Local-energy lower bounds in the M = 0⁺ sector of charges −2, −3, +6 with masses 4, 1, 6 in a plane

Particles 1, 2 and 3 have charges −2, −3, +6 and masses 4, 1, 6, and move in a continuous plane, with 1/r potentials. With ħ = 1,
H = p₁²/8 + p₂²/2 + p₃²/12 − 12/r₁ − 18/r₂ + 6/r₁₂,
where r₁ and r₂ are measured from particle 3 and p₃ = −p₁ − p₂.
The M = 0⁺ sector has angular momentum 0 and even parity under reflection. Its continuum starts at E∞ = −691.2, the 1s energy of the pair (1, 3), whose reduced mass is 2.4. Bound the bottom E₁ of its spectrum from below without knowing any higher level, with gaps relative to the binding energy B = E∞ − E₁.

Bounds and the final range are rounded outwards (lower ends down, upper ends up). Gaps come from the printed numbers.

Barta's inequality. Take φ = exp(−S), which needn't be normalizable. Writing ψ = φf gives ⟨H⟩ = ∫ |φ|² Σᵢ|∇ᵢf|²/(2mᵢ) + ⟨Hφ/φ⟩, so E₁ is at least the infimum of the local energy Hφ/φ = V + Σᵢ(ΔᵢS − |∇ᵢS|²)/(2mᵢ). The poles of the potential V cancel if S's slope in each distance is exactly that pair's reduced mass times its attraction, divided by ½ (in a plane), here 2.4 × 12/0.5, (6/7) × 18/0.5 and −0.8 × 6/0.5. That gives S₀ ≈ 57.6r₁ + 30.8571r₂ − 9.6r₁₂ and, with θᵢ the angle at particle i,
Hφ/φ ≈ −1304.2 + 138.2 cos θ₁ + 296.2 cos θ₂ − 296.2 cos θ₃.
This is least on a straight line, since a stationary triangle would need all three cosines' coefficients to share a strict sign. With particle 1, 2 or 3 in the middle it is −1442.4, −1758.4 or −573.6, so E₁ ≥ −1759. Dropping the repulsion and p₃² gives −1800, which is worse. From above, 126 Hylleraas terms give E₁ ≤ −996.90, which sets the scale B ≈ 305.7.

Cubic corrections. Take S = S₀ + P/(ℓ² + r₁² + r₂²) with ℓ = 0.06, where the cubic P leaves those slopes unchanged wherever two particles meet. Hφ/φ is concave in P, so the best P solves a convex problem. Its terms were dropped one at a time, always the one least missed on a sample of triangles. The table admits them in the reverse order, and gives the best bound so far:
term added | E₁ ≥ | gap/B
r₁₂² | −1759 | 2.5
r₁(r₂² − r₁₂²) | −1502 | 1.7
r₂³ | −1382 | 1.3
r₁³ | −1353 | 1.2
r₁₂³ | −1329 | 1.1
r₂(r₁² − r₁₂²) | −1303 | 1.0
[r₁r₂(r₁ + r₂ − r₁₂) + r₁₂(r₁² + r₂²)/2] | −1264 | 0.87
r₁² | −1256 | 0.85
r₁₂(r₁² − r₂²) | −1255 | 0.84
r₂² | −1252 | 0.83
With all the terms, ℓ = 0.005 gives −1436, ℓ = 0.01 gives −1381, ℓ = 0.03 gives −1286 and ℓ = 0.1 gives −1258.

Certificates. Clearing denominators turns Hφ/φ − E into a polynomial of degree 11, and its Bernstein coefficients are checked to be nonnegative on boxes of size and shape that cover all triangles, however large. With P's coefficients rounded, which can cost a little,
P = 0.37r₁₂² − 9.9r₁(r₂² − r₁₂²) proves E₁ ≥ −1505;
P = 0.65r₁₂² − 6.7r₂³ − 5.2r₁(r₂² − r₁₂²) proves E₁ ≥ −1384;
P = 0.816r₁₂² − 24.2r₁³ − 16.4r₂³ − 9.37r₁₂³ − 11.9r₁(r₂² − r₁₂²) − 11.6r₂(r₁² − r₁₂²) + 14.6[r₁r₂(r₁ + r₂ − r₁₂) + r₁₂(r₁² + r₂²)/2] proves E₁ ≥ −1266. On a few triangles, the local energy of S₀ compares as follows with that for the last P, whose three parts use the unrounded slopes:
r₁, r₂, r₁₂ | Hφ/φ for S₀ | S's three slopes | V | terms linear in S | quadratic term | Hφ/φ
0.02, 0.04, 0.02 | −1442 | 54.5, 21.0, −0.244 | −750.00 | 853.17 | −1064.63 | −961.46
0.02, 0.04, 0.06 | −574 | 55.4, 22.0, 5.38 | −950.0 | 680.5 | −928.3 | −1197.8
0.02, 0.1, 0.08 | −1442 | 57.7, 11.4, 6.19 | −705 | 677 | −884 | −912
0.02, 0.1, 0.12 | −574 | 59.4, 13.0, 2.78 | −730 | 653 | −789 | −866
0.04, 0.02, 0.02 | −1758 | 42.2, 30.0, −0.201 | −900 | 1156 | −1110 | −854
0.04, 0.2, 0.2 | −1030 | 59.5, 13.0, 1.62 | −360 | 329 | −873 | −904
0.1, 0.04, 0.08 | −1461 | 30.4, 33.0, 6.29 | −495 | 564 | −940 | −871
0.12, 0.16, 0.2 | −984 | 46.4, 19.1, 2.49 | −182.5 | 44.5 | −719.7 | −857.7

What holds the cubic bound down at ℓ = 0.06. The dual optimum (uncertified) is a distribution over the triangles where Hφ/φ is least. Each row merges nearby triangles and shows the heaviest:
weight | r₁, r₂, r₁₂
40% | 0.0299, 0.0365, 0.0589
20% | ≈ 0, 0.0303, 0.0303 (flat)
19% | 0.0122, 0.0122, ≈ 0 (flat)
12% | infinitely large, as 1.00 : 1.00 : ≈ 0 (flat)
5% | 0.0254, ≈ 0, 0.0254 (flat)
4% | infinitely large, as 1.00 : ≈ 0 : 1.00 (flat)
< 1% | all others

Higher degrees. Take S = S₀ + P/(ℓ² + r₁² + r₂²)ⁿ, with P of degree 2n + 1 and ℓ from a coarse scan:
n | coefficients | ℓ | E₁ ≥ | gap/B | seconds
1 | 10 | 0.06 | −1252 | 0.83 | 0.8
2 | 40 | 0.03 | −1042.4 | 0.15 | 4
3 | 98 | 0.02 | −1006.22 | 0.030 | 20
So −1006.22 ≤ E₁ ≤ −996.90. The binding energy lies between 305.70 and 315.02.